A waveguide of width 2 with two bulges

x | 0 | 4 | 8 | 12 | 13 | 16 | 20
ceiling | 2 | 5 | 1 | 2 | 5 | 1 | −1
floor | 0 | 1 | 0 | 1 | 1 | −1 | −3

Two hard walls run straight between these heights, and level beyond them. Bound the eigenvalues λₙ of −∇² below the continuum.

Bounds are rounded outwards (lower ones down, upper ones up), and all levels with the potential V are rounded down. Gaps and percentages come from the printed numbers.

The continuum's edge is π²/4 = 2.467401. A cross-section of width w costs at least V = π²/w², so the lowest level of −f″ + Vf is a lower bound. Trial states f(x) times the local transverse ground state instead see W = V + (π²(a² + ab + b²)/3 + (a − b)²/4)/w², where a and b are the floor's and ceiling's slopes. So every level of −f″ + Wf is an upper bound (Born–Huang).

x | w | a, b | Ww²
0 to 4 | 2 to 4 | 1/4, 3/4 | 61π²/48 + 1/16 = 12.61
4 to 8 | 4 to 1 | −1/4, −1 | 23π²/16 + 9/64 = 14.33
8 to 12 | 1 | 1/4, 1/4 | 17π²/16 = 10.49
12 to 13 | 1 to 4 | 0, 3 | 4π² + 9/4 = 41.73
13 to 16 | 4 to 2 | −2/3, −4/3 | 55π²/27 + 1/9 = 20.22
16 to 20 | 2 | −1/2, −1/2 | 5π²/4 = 12.34

At the energy edge − κ², the solution that decays on the left starts with f′/f = κ. By Sturm, a level lies lower exactly if f has a node or ends with f′/f < −κ. In unit steps, integrate with each step's least V at κ = 1.3, and with its largest W at κ = 0.92. The integration carries unrounded values.

to x | w there | least V | f′/f | largest W | f′/f
1 | 5/2 | 1.579 | 0.952 | 3.151 | 1.207
2 | 3 | 1.097 | 0.667 | 2.017 | 0.753
3 | 7/2 | 0.806 | 0.418 | 1.401 | 0.284
4 | 4 | 0.617 | 0.172 | 1.029 | −0.340
5 | 13/4 | 0.617 | 0.002 | 1.357 | −1.007
6 | 5/2 | 0.934 | 0.151 | 2.293 | −2.653
7 | 7/4 | 1.579 | 0.705 | 4.679 | node
8 | 1 | 3.223 | 1.513 | 14.328 | –
9 | 1 | 9.870 | 3.011 | 10.486 | –
10 | 1 | 9.870 | 3.015 | 10.486 | –
11 | 1 | 9.870 | 3.015 | 10.486 | –
12 | 1 | 9.870 | 3.015 | 10.486 | –
13 | 4 | 0.617 | 0.679 | 41.728 | –
14 | 10/3 | 0.617 | 0.297 | 1.819 | –
15 | 8/3 | 0.888 | 0.314 | 2.843 | –
16 | 2 | 1.388 | 0.653 | 5.054 | –
17 | 2 | 2.467 | 1.238 | 3.084 | –
18 | 2 | 2.467 | 1.295 | 3.084 | –
19 | 2 | 2.467 | 1.300 | 3.084 | –
20 | 2 | 2.467 | 1.300 | 3.084 | –

The first ends above −1.3 with no node, so no level is below 0.7774. The second has a node, so λ₁ ≤ 1.622. These and finer steps give these levels, where with V only the first is a bound:

step | levels with V | with W
1 | 0.9384, 1.201, 1.609, 2.293, 2.307 | 1.615
1/4 | 1.030, 1.370, 1.773, 2.4547, 2.46630 | 1.412, 2.317
1/32 | 1.063, 1.443, 1.828 | 1.365, 2.245

Cutting off a lead 1.5 widths down with a Robin wall of coefficient κ leaves a tail that costs at least its threshold minus κ². So λₙ is at least the smaller of that and the cut region's n-th level, which finite elements bound by Lehmann–Goerisch. The same functions, with tails that decay at the rate κ, give upper bounds. Binding is the edge minus the upper bound.

n | κ | lower | upper | binding/edge | gap/binding
1 | 1.101 | 1.25494 | 1.25495 | 49.1% | 0.00082%
2 | 0.5928 | 2.11581 | 2.11582 | 14.2% | 0.0028%
3 | 0.4991 | 2.21821 | 2.21824 | 10.1% | 0.012%

Neumann cuts at x = 0 and 20 leave level 4 at or above 2.728, so exactly three levels lie below the edge. Of the binding energies of the first three, in steps of 1/32, V gives 116%, 291% and 257%, and W gives 91%, 63% and nothing.